A two-electron quantum dot, between two solvable couplings

Two electrons in ℝ² have H = ½(p₁² + p₂² + r₁² + r₂²) + V in oscillator units, with V = 8/r at distance r. In effective atomic units that is ω = 1/64. E is the lowest level with relative angular momentum 2 (a singlet) and an unexcited centre of mass.

Bounds are rounded outwards (lower ones down, upper ones up), and λ's fraction of the way between the solvable couplings is rounded down. Relative errors come from the printed numbers.

Write the state as f(r) times the free r² exp(−r²/4). On f, H = 4 + K + V, and means ⟨…⟩ have the weight r⁵ exp(−r²/2). Here Krᵏ = k rᵏ − k(k + 4) rᵏ⁻². With V = λ/r and ε = E − 4, f = Σcₖrᵏ needs k(k + 4)cₖ = λcₖ₋₁ + (k − 2 − ε)cₖ₋₂, with c₀ = 1.

To end at degree 3 the series needs ε = 3, and then c₁ = (1/5)λ, c₂ = −1/4 + (1/60)λ², c₃ = −(13/420)λ + (1/1260)λ³ and c₄ = 1/128 − (1/672)λ² + (1/40320)λ⁴. The largest zero of c₄, λ² = 30 + √585, λ ≈ 7.361167, gives the nodeless ground state f ≈ 1 + 1.472r + 0.6531r² + 0.08872r³.

To end at degree 4 the series needs ε = 4, and then c₁ = (1/5)λ, c₂ = −1/3 + (1/60)λ², c₃ = −(2/45)λ + (1/1260)λ³, c₄ = 1/48 − (7/2880)λ² + (1/40320)λ⁴ and c₅ = (47/32400)λ − (13/181440)λ³ + (1/1814400)λ⁵. The largest zero of c₅, λ² = 65 + √1593, λ ≈ 10.24268, gives likewise f ≈ 1 + 2.049r + 1.415r² + 0.3976r³ + 0.03882r⁴.

ε(λ) is concave, being a minimum of linear functions, and λ = 8 lies at least 0.22170 of the way from 7.361167 to 10.24268, so ε ≥ 3 + 0.22170 ≥ 3.2217. The two exact states, used as trial states, give the tangents 3 + 0.638833 × 0.360065 ≤ 3.2301 and 4 − 2.24268 × 0.335068 ≤ 3.2486, whose slopes are their means of 1/r. The chord can be rescaled. Give the first problem 0.79 of the relative kinetic energy and 0.734 of the trap, and the second the rest. They use 7.361167(0.79³ × 0.734)^¼ + 10.24268(0.21³ × 0.266)^¼ ≈ 7.9913 of λ, so ε ≥ 6√(0.79 × 0.734) + 7√(0.21 × 0.266) − 3 ≥ 3.2233.

At λ = 8 itself, take ε = 3.213, the best from a scan, and stop at degree 4, working with exact coefficients and rounding only for display:
f ≈ 1 + 1.6r + 0.79892r² + 0.13574r³ + 0.0036510r⁴
(K + V − 3.213)f ≈ 0.0002953r³ + 0.002873r⁴.
Both are positive, so Barta gives ε ≥ 3.213.
With 3.289 and degree 3:
f ≈ 1 + 1.6r + 0.79258r² + 0.12754r³
(K + V − 3.289)f ≈ −0.001348r² − 0.03686r³.
Their signs differ everywhere, so the mean energy is lower and ε ≤ 3.289.

⟨Krᵏ⟩ = 0 and ⟨r⟩ = μ = (15/8)√(π/2) ≈ 2.349964 give ⟨r²⟩ = 6, ⟨r³⟩ = 7μ, ⟨r⁴⟩ = 48, ⟨r⁵⟩ = 63μ, ⟨r⁶⟩ = 480, ⟨r⁷⟩ = 693μ and ⟨r⁸⟩ = 5760. So Barta's unrounded f has ⟨f²⟩ ≈ 179.00, mean 3.213 + 0.01508091 and variance 5.391×10⁻⁵. The series ends at degree 5 with one change of sign at λ ≈ 7.799, where the second level is therefore at least 5, and it rises with λ, so Temple subtracts 5.391×10⁻⁵/(5 − 3.22808091).

Against the estimate ε ≈ 3.22805164 from 14 powers:
method | ε | relative error
chord | ≥ 3.2217 | 0.20%
rescaled chord | ≥ 3.2233 | 0.15%
series of degree 4 | ≥ 3.213 | 0.47%
Temple | ≥ 3.2280504 | 3.8×10⁻⁵%
better tangent | ≤ 3.2301 | 0.063%
series of degree 3 | ≤ 3.289 | 1.9%
mean of Barta's f | ≤ 3.228081 | 0.00091%
Hence 7.2280504 ≤ E ≤ 7.228081.